Pairing of 5 active electrons in shells of a circular disc: quasi-spin bounds

Above ten frozen levels, the model keeps five levels at ε = 0, 0.4, 0.8, 2.7, 2.8 (in model units), with room for 2, 2, 2, 2, 2 time-reversed pairs. Of the 5 electrons, one in level 4 stays unpaired (seniority 1), and its fixed energy 2.7 is left out. With p_j pairs in level j, and S₊ = Σ S_j₊ creating a pair in any state,
H = 0.8 p₂ + 1.6 p₃ + 5.4 p₄ + 5.6 p₅ − G S₊S₋, G = 0.8.
Bound the lowest energy E in this sector.

Bounds are rounded outwards (lower ones down, upper ones up), and the terms that go into them to the safe side. Gaps come from the printed numbers, unless stated otherwise.

Blocking leaves Ω = 2, 2, 2, 1, 2 places for 2 pairs. The levels are quasi-spins 1, 1, 1, 1/2, 1, with S_j₊S_j₋ = p_j(Ω_j − p_j + 1). The Fermi sea p = (2, 0, 0, 0, 0) gives E ≤ 0 − 0.8·(2·1) = −1.6. The total quasi-spin is ≤ 9/2, so its Casimir gives S₊S₋ ≤ 2·8 = 16 and E ≥ 0 − 0.8·16 = −12.8. The state φ that attains 16 fills each level to 2/9, and has energy (2/9)·21.4 − 12.8 ≤ −8.04.

Cauchy–Schwarz. With weights w = 0.296, 0.257, 0.228, 0.074, 0.145 of sum 1, S₊S₋ ≤ Σ S_j₊S_j₋/w_j, so H ≥ Σ f_j(p_j) with convex f_j:
f₁ = −(0.8/0.296) p(3 − p), increments −5.41, 0
f₂ = 0.8 p − (0.8/0.257) p(3 − p), increments −5.43, 0.80
f₃ = 1.6 p − (0.8/0.228) p(3 − p), increments −5.42, 1.60
f₄ = 5.4 p − (0.8/0.074) p(2 − p), increments −5.41
f₅ = 5.6 p − (0.8/0.145) p(3 − p), increments −5.43, 5.60
The 2 smallest increments end at −5.43 (next: −5.42) and give p = (0, 1, 0, 0, 1), so E ≥ 0 − 5.426 + 0 + 0 − 5.435 ≥ −10.87.

Schur complement. The state φ draws 2 of 9 places without replacement, so its energy variance is (2·7/8)·[98.28/9 − (21.4/9)²] ≤ 9.216. Orthogonal to φ the quasi-spin is ≤ 7/2, so S₊S₋ ≤ 1·7 and H ≥ 0 − 0.8·7 = −5.6. With φ's energy rounded down, the lower root of (−8.045 − E)(−5.6 − E) = 9.216 gives E ≥ −10.10.

Two-level pieces. Write H as a sum of four pieces, each with one step of the spectrum and a share of G, so that E is at least the sum of their minima. With q pairs above level k, a piece is tridiagonal in q, for two quasi-spins that Perron–Frobenius makes maximal.
k | piece | quasi-spins | q | lowest ≥
1 | 0.8 q − 0.152 S₊S₋ | 1, 7/2 | 0 to 2 | −1.362
2 | 0.8 q − 0.144 S₊S₋ | 2, 5/2 | 0 to 2 | −1.629
3 | 3.8 q − 0.488 S₊S₋ | 3, 3/2 | 0 to 2 | −6.258
4 | 0.2 q − 0.016 S₊S₋ | 7/2, 1 | 0 to 2 | −0.216
Piece 1 has diagonal (−0.304, −0.568, −0.224) and off-diagonal −0.152·(√14, √24). Shifted by 1.362, its pivots are 1.06, 0.488, 0.0024 > 0.
Piece 2 has diagonal (−0.864, −0.496, 0.448) and off-diagonal −0.144·(√30, √32). Shifted by 1.629, its pivots are 0.765, 0.320, 0.0023 > 0.
Piece 3 has diagonal (−4.88, −0.592, 5.648) and off-diagonal −0.488·(√30, √24). Shifted by 6.258, its pivots are 1.38, 0.481, 0.034 > 0.
Summing all four, E ≥ −9.465.

Barta. No off-diagonal element of H is positive, so E is at least the least local energy Hψ/ψ of any ψ > 0. With the amplitude Π x_j^p_j on each placement of the 2 pairs, Hψ/ψ = Σ 2ε_j p_j − G[2 + (Σ p_j/x_j)(Σ (Ω_j − p_j) x_j)]. For x = 1, 0.871, 0.772, 0.501, 0.492, the five lowest of the 14 fillings p and the highest are
(0, 2, 0, 0, 0): 1.6 − 0.8·(2 + 2.2963·5.029) ≥ −9.239
(2, 0, 0, 0, 0): 0 − 0.8·(2 + 2·4.771) ≥ −9.234
(0, 0, 2, 0, 0): 3.2 − 0.8·(2 + 2.5907·5.227) ≥ −9.234
(0, 1, 1, 0, 0): 2.4 − 0.8·(2 + 2.443443·5.128) ≥ −9.224
(0, 0, 0, 1, 1): 11 − 0.8·(2 + 4.0286·5.778) ≥ −9.222
(1, 0, 0, 0, 1): 5.6 − 0.8·(2 + 3.03253·5.279) ≥ −8.807
So E ≥ −9.239.

The projected BCS state (S₁₊ + 0.88 S₂₊ + 0.78 S₃₊ + 0.49 S₄₊ + 0.48 S₅₊)²|blocked⟩/2! has a squared norm of about 12.9, the t² coefficient of (1 + t)² (1 + 0.7744 t)² (1 + 0.6084 t)² (1 + 0.2401 t) (1 + 0.2304 t)². It has ⟨p⟩ ≈ 0.693, 0.564, 0.459, 0.0974, 0.187 and, from unrounded values, Σ 2ε_j⟨p_j⟩ ≤ 2.75881 and ⟨S₊S₋⟩ ≥ 14.87065, so E ≤ 2.75881 − 0.8·14.87065 ≤ −9.1377. Barta's least and greatest local energies Hψ/ψ for a converged ψ > 0 (14 components, 10 ms) give −9.1383 ≤ E ≤ −9.1382, with ⟨p⟩ ≈ 0.695, 0.562, 0.456, 0.0980, 0.189. That upper bound is a gain of 7.5382 on the sea, of which this projected state misses 0.0066%.

The column G = 0.8 gives the gap from each lower bound above to −9.1382, as a share of that gain. The other two use their own gains, and retuned, unrounded bounds.
method | G = 0.2 | G = 0.8 | G = 3.2 | time
Casimir | 292% | 49% | 11% | <1 ms
Cauchy–Schwarz | 53% | 23% | 16% | 40 ms
Schur | 306% | 13% | 0.17% | <1 ms
two-level pieces | 62% | 4.3% | 0.23% | 60 ms
Barta | 16% | 1.3% | 0.098% | 20 ms